The Neumann gap of a dodecomino

· · · A · · ·
· · B C D E F
· · G H I · ·
J K L · · · ·

With ∂ψ/∂n = 0 on the boundary of these 12 unit squares, the continuum −∇² has λ₁ = 0. Bound λ₂. Refine the bounds with high-order elements.

Bounds are rounded outwards (lower ones down, upper ones up). Widths come from the printed bounds.

Let m be the mean of ψ on a square. Over adjacent pairs, Σ(m − m′)² ≤ ∫|∇ψ|², and the variance within the squares is at most ∫|∇ψ|²/π². Adding the variances between and within them gives 1/λ₂ ≤ 1/a + 1/π², where a is the gap of the squares' graph Laplacian.

Dropping BG and DI leaves a tree. Join every pair of squares by its path. By Cauchy–Schwarz, 12/a is at most the largest total length of the paths through one link.

link | smaller side | sizes | each side's summed distances to it | total length
CH | ABCDEF | 6, 6 | 8, 11 | 6×6 + 6×8 + 6×11 = 150
GH | GJKL | 4, 8 | 6, 15 | 4×8 + 8×6 + 4×15 = 140
GL | JKL | 3, 9 | 3, 23 | 3×9 + 9×3 + 3×23 = 123
CD | DEF | 3, 9 | 3, 19 | 3×9 + 9×3 + 3×19 = 111
KL | JK | 2, 10 | 1, 32 | 2×10 + 10×1 + 2×32 = 94
DE | EF | 2, 10 | 1, 28 | 2×10 + 10×1 + 2×28 = 86
JK | J | 1, 11 | 0, 42 | 11 + 42 = 53
EF | F | 1, 11 | 0, 38 | 11 + 38 = 49
AC | A | 1, 11 | 0, 24 | 11 + 24 = 35
BC | B | 1, 11 | 0, 24 | 11 + 24 = 35
HI | I | 1, 11 | 0, 24 | 11 + 24 = 35

So a ≥ 2/25 and λ₂ ≥ 0.0793. The full Laplacian has the diagonal (1, 2, 4, 3, 2, 1, 3, 3, 2, 1, 2, 2). With 0.166 taken off it, the pivots are 0.834, 1.83, 2.09, 2.36, 1.41, 0.125, 2.06, 1.08, −2.64, 0.834, 0.635, 0.011. Only I's is negative, so a > 0.166 and λ₂ ≥ 0.163. From above, try a bilinear ψ with these corner values:

  ·   ·   ·  −4  −3   ·   ·   ·
  ·   ·   0  −2  −4  −9 −13 −15
  ·   ·   2   0  −4  −8 −13 −15
 18  16   9   4  −3  −5   ·   ·
 18  16  11   9   ·   ·   ·   ·

Summed from A to L, ∫|∇ψ|² = (12 + 48 + 64 + 124 + 124 + 24 + 264 + 228 + 82 + 24 + 226 + 156)/6 = 688/3, ∫ψ² = (384 + 24 + 256 + 1468 + 4222 + 7068 + 636 + 132 + 940 + 10416 + 6196 + 2526)/36 = 8567/9 and ∫ψ = −1/2. Without its mean, ψ gives λ₂ ≤ 0.241. On triangles of diameter h, Crouzeix–Raviart elements with Liu's correction, and conforming linear ones, give these lower and upper bounds:

h | edges | lower | upper | width/upper | time
1 | 83 | 0.189 | 0.242 | 22% | 7 ms
1/2 | 310 | 0.202 | 0.224 | 9.8% | 10 ms
1/4 | 1196 | 0.2082 | 0.2163 | 3.7% | 30 ms
1/8 | 4696 | 0.2105 | 0.2137 | 1.5% | 0.2 s (also bounding λ₃ to λ₆)

The finest mesh also proves λ₃ ≥ ρ = 0.466. For a normalized trial state u of energy Λ < ρ and a field σ with div σ = −Λu and σ·n = 0 on the walls, let η² = ∫|σ − ∇u|². Lehmann–Goerisch gives 1/λ₂ ≤ 1/Λ + ρη²/(Λ²(ρ − Λ)).

degree | triangles | η² | lower | upper Λ | width/upper | time
2 | 48 | 0.0060 | 0.205 | 0.2163 | 5.2% | 10 ms
3 | 168, graded | 7.9×10⁻⁵ | 0.21198 | 0.21213 | 0.071% | 30 ms
4 | 288, graded | 2.2×10⁻⁶ | 0.2120675 | 0.2120716 | 0.0019% | 60 ms